Order of two Bloch levels at k = (1/2, 0, 0) in a monoclinic lattice with space group P2₁/m

A particle in the infinite continuum has H = −∇² + V, with

V = −0.1 C₁ − 0.2 C₂ + 0.1 C₃
C₁ = cos x
C₂ = sin x sin y
C₃ = sin y sin z

The coordinates are the phases bᵢ·r of the cell's reciprocal basis, so ∇² = ∂x² + 0.5∂x∂z + 1.25∂y² + 1.5∂z², with energies in units of ħ²b₁²/2m. Reciprocal vectors G = (h, j, l) have integer entries, and |G|² = h² + 0.5hl + 1.25j² + 1.5l².

At Bloch vector k = (1/2, 0, 0), sector A is even under (x, y, z) → (−x, y + π, −z) and (x, −y + π, z). Sector B is even under (x, −y + π, z), and odd under (−x, −y, −z). Bound their lowest levels, E_A and E_B, and Δ = E_B − E_A.

Bounds are rounded outwards (lower ones down, upper ones up). Percentages and bounds on Δ come from the printed numbers.

Term by term V ≥ −(0.1×1 + 0.2×1 + 0.1×1) = −0.4, and subdividing the cell proves V ≥ v = −0.324.

Sector A has symmetrized waves of kinetic energy 0.25, 1.5, 1.5, …, of which twelve are needed.

function | kinetic energy t | mean square
f₁ = cos(x/2) | 0.25 | 1/2
f₂ = sin(x/2) sin y | 1.5 | 1/4
f₃ = cos(x/2 − z) | 1.5 | 1/2
f₄ = cos(x/2 + z) | 2 | 1/2
f₅ = cos(3x/2) | 2.25 | 1/2
f₆ = sin(x/2 − z) sin y | 2.75 | 1/4
f₇ = sin(x/2 + z) sin y | 3.25 | 1/4
f₈ = sin(3x/2) sin y | 3.5 | 1/4
f₉ = cos(x/2) cos 2y | 5.25 | 1/4
f₁₀ = cos(x/2 − z) cos 2y | 6.5 | 1/4
f₁₁ = cos(x/2 + z) cos 2y | 7 | 1/4
f₁₂ = cos(3x/2) cos 2y | 7.25 | 1/4

C₁f₁ = (1/2) f₁ + (1/2) f₅
C₂f₁ = (1/2) f₂ + (1/2) f₈
C₃f₁ = −(1/2) f₆ + (1/2) f₇
Vf₁ = −0.05 f₁ − 0.1 f₂ − 0.05 f₅ − 0.05 f₆ + 0.05 f₇ − 0.1 f₈
C₁f₂ = −(1/2) f₂ + (1/2) f₈
C₂f₂ = (1/4) f₁ − (1/4) f₅ − (1/4) f₉ + (1/4) f₁₂
C₃f₂ = (1/4) f₃ − (1/4) f₄ − (1/4) f₁₀ + (1/4) f₁₁
Vf₂ = −0.05 f₁ + 0.05 f₂ + 0.025 f₃ − 0.025 f₄ + 0.05 f₅ − 0.05 f₈ + 0.05 f₉ − 0.025 f₁₀ + 0.025 f₁₁ − 0.05 f₁₂

So f₁ has energy θ = 0.25 − 0.05 = 0.2, and squared couplings (after normalization) w₂ = 0.1²/2 = 0.005, w₅ = 0.05² = 0.0025, w₆ = 0.05²/2 = 0.00125, w₇ = 0.05²/2 = 0.00125 and w₈ = 0.1²/2 = 0.005. Orthogonal to f₁ and f₂, H ≥ t + v ≥ 1.5 − 0.324 = 1.176. So E = 0.1922 is a lower bound if the Schur complement of H − E on f₁ and f₂ is nonnegative. Each other function lowers that by at most the product of its couplings over t + v − E, which leaves 1/2 × [[a, b], [b, c]], with
a = 0.0078 − 0.0025/1.7338 − 0.00125/2.2338 − 0.00125/2.7338 − 0.005/2.9838 ≥ 0.00366
c = 0.6789 − 0.000625/0.9838 − 0.000625/1.4838 − 0.0025/1.7338 − 0.00125/2.9838 − 0.00125/4.7338 − 0.0003125/5.9838 − 0.0003125/6.4838 − 0.00125/6.7338 ≥ 0.67543
|b| = |−0.05 + 0.0025/1.7338 − 0.0025/2.9838| ≤ 0.0494
As a > 0 and ac ≥ b², E_A ≥ 0.1922. From above, f₁ + u f₂ has energy (0.2 − 0.1 u + 0.775 u²)/(1 + 0.5 u²), and u = 0.074 gives E_A ≤ 0.1964.

Sector B starts at t = 0.25, 1.5, 1.5, …, of which twelve are needed.

function | t | mean square
g₁ = sin(x/2) | 0.25 | 1/2
g₂ = cos(x/2) sin y | 1.5 | 1/4
g₃ = sin(x/2 − z) | 1.5 | 1/2
g₄ = sin(x/2 + z) | 2 | 1/2
g₅ = sin(3x/2) | 2.25 | 1/2
g₆ = cos(x/2 − z) sin y | 2.75 | 1/4
g₇ = cos(x/2 + z) sin y | 3.25 | 1/4
g₈ = cos(3x/2) sin y | 3.5 | 1/4
g₉ = sin(x/2) cos 2y | 5.25 | 1/4
g₁₀ = sin(x/2 − z) cos 2y | 6.5 | 1/4
g₁₁ = sin(x/2 + z) cos 2y | 7 | 1/4
g₁₂ = sin(3x/2) cos 2y | 7.25 | 1/4

C₁g₁ = −(1/2) g₁ + (1/2) g₅
C₂g₁ = (1/2) g₂ − (1/2) g₈
C₃g₁ = (1/2) g₆ − (1/2) g₇
Vg₁ = 0.05 g₁ − 0.1 g₂ − 0.05 g₅ + 0.05 g₆ − 0.05 g₇ + 0.1 g₈
C₁g₂ = (1/2) g₂ + (1/2) g₈
C₂g₂ = (1/4) g₁ + (1/4) g₅ − (1/4) g₉ − (1/4) g₁₂
C₃g₂ = −(1/4) g₃ + (1/4) g₄ + (1/4) g₁₀ − (1/4) g₁₁
Vg₂ = −0.05 g₁ − 0.05 g₂ − 0.025 g₃ + 0.025 g₄ − 0.05 g₅ − 0.05 g₈ + 0.05 g₉ + 0.025 g₁₀ − 0.025 g₁₁ + 0.05 g₁₂

Here θ = 0.25 + 0.05 = 0.3, and w₂ = 0.1²/2 = 0.005, w₅ = 0.05² = 0.0025, w₆ = 0.05²/2 = 0.00125, w₇ = 0.05²/2 = 0.00125 and w₈ = 0.1²/2 = 0.005. Keeping g₁ and g₂, with E = 0.2912 below 1.5 − 0.324:
a = 0.0088 − 0.0025/1.6348 − 0.00125/2.1348 − 0.00125/2.6348 − 0.005/2.8848 ≥ 0.00447
c = 0.5794 − 0.000625/0.8848 − 0.000625/1.3848 − 0.0025/1.6348 − 0.00125/2.8848 − 0.00125/4.6348 − 0.0003125/5.8848 − 0.0003125/6.3848 − 0.00125/6.6348 ≥ 0.57571
|b| = |−0.05 − 0.0025/1.6348 + 0.0025/2.8848| ≤ 0.05067
As a > 0 and ac ≥ b², E_B ≥ 0.2912. From above, g₁ + u g₂ has energy (0.3 − 0.1 u + 0.725 u²)/(1 + 0.5 u²), and u = 0.087 gives E_B ≤ 0.2957.

So far 0.0948 ≤ Δ ≤ 0.1035, which already puts A lower. Now let P project on a sector's n functions of least kinetic energy, listed above or not. Ritz's upper bound ignores the rest. Schur's lower bound keeps the couplings to them, but lowers V to −0.324 among them. Aronszajn's lowers W = V + 0.324 ≥ 0 to WP(PWP)⁻¹PW, and also bounds the second level, which Temple's inequality needs.

sector | n | Ritz (upper) | Schur | Aronszajn | Temple | (upper − best lower)/splitting | time
A | 1 | 0.2000 | 0.1907 | 0.1910 | 0.1846 | 9.1% | 5 ms
A | 3 | 0.1964 | 0.1922 | 0.1923 | 0.1884 | 4.1% | 5 ms
A | 7 | 0.1948 | 0.1924 | 0.1925 | 0.1895 | 2.3% | 5 ms
A | 17 | 0.1927175 | 0.1927143 | 0.1927143 | 0.1927001 | 0.0032% | 6 ms
A | 38 | 0.19271446 | 0.19271444 | 0.19271444 | 0.19271437 | 2.0×10⁻⁵% | 9 ms
B | 1 | 0.3000 | 0.2900 | 0.2902 | 0.2828 | 9.9% | 6 ms
B | 3 | 0.2957 | 0.2912 | 0.2912 | 0.2867 | 4.5% | 5 ms
B | 7 | 0.2937 | 0.2916 | 0.2916 | 0.2885 | 2.1% | 6 ms
B | 17 | 0.2918122 | 0.2918080 | 0.2918080 | 0.2917869 | 0.0042% | 6 ms
B | 38 | 0.29180822 | 0.29180820 | 0.29180820 | 0.29180812 | 2.0×10⁻⁵% | 9 ms

Hence 0.09909374 ≤ Δ ≤ 0.09909378, and A is lower. Among all the levels at this k (uncertified), E_A is band 1 and E_B is band 2.

First-order perturbation theory gives Δ = 0.1. Second order gives 0.2 − 0.005/1.25 − 0.0025/2 − 0.00125/2.5 − 0.00125/3 − 0.005/3.25 ≈ 0.192295 for A, which is provably too low, by about 0.42% of |Δ|. For B it gives 0.3 − 0.005/1.25 − 0.0025/2 − 0.00125/2.5 − 0.00125/3 − 0.005/3.25 ≈ 0.292295, which is provably too high, by about 0.49% of |Δ|.

Against E_A ≈ 0.192714, at n = 7 the Ritz value, 0.194770, is 0.002056 too high and the Schur bound, 0.192491, is 0.000223 too low. The omitted part of the state has mean kinetic energy 3.5 and mean potential −0.01 (uncertified), where the bound assumes −0.324. Giving every omitted function the least of their kinetic energies, 3.25, makes the Schur bound 0.192322, which multiplies its error by 1.8. Using the floor −0.4 instead makes the Schur bound 0.192431, which multiplies its error by 1.3.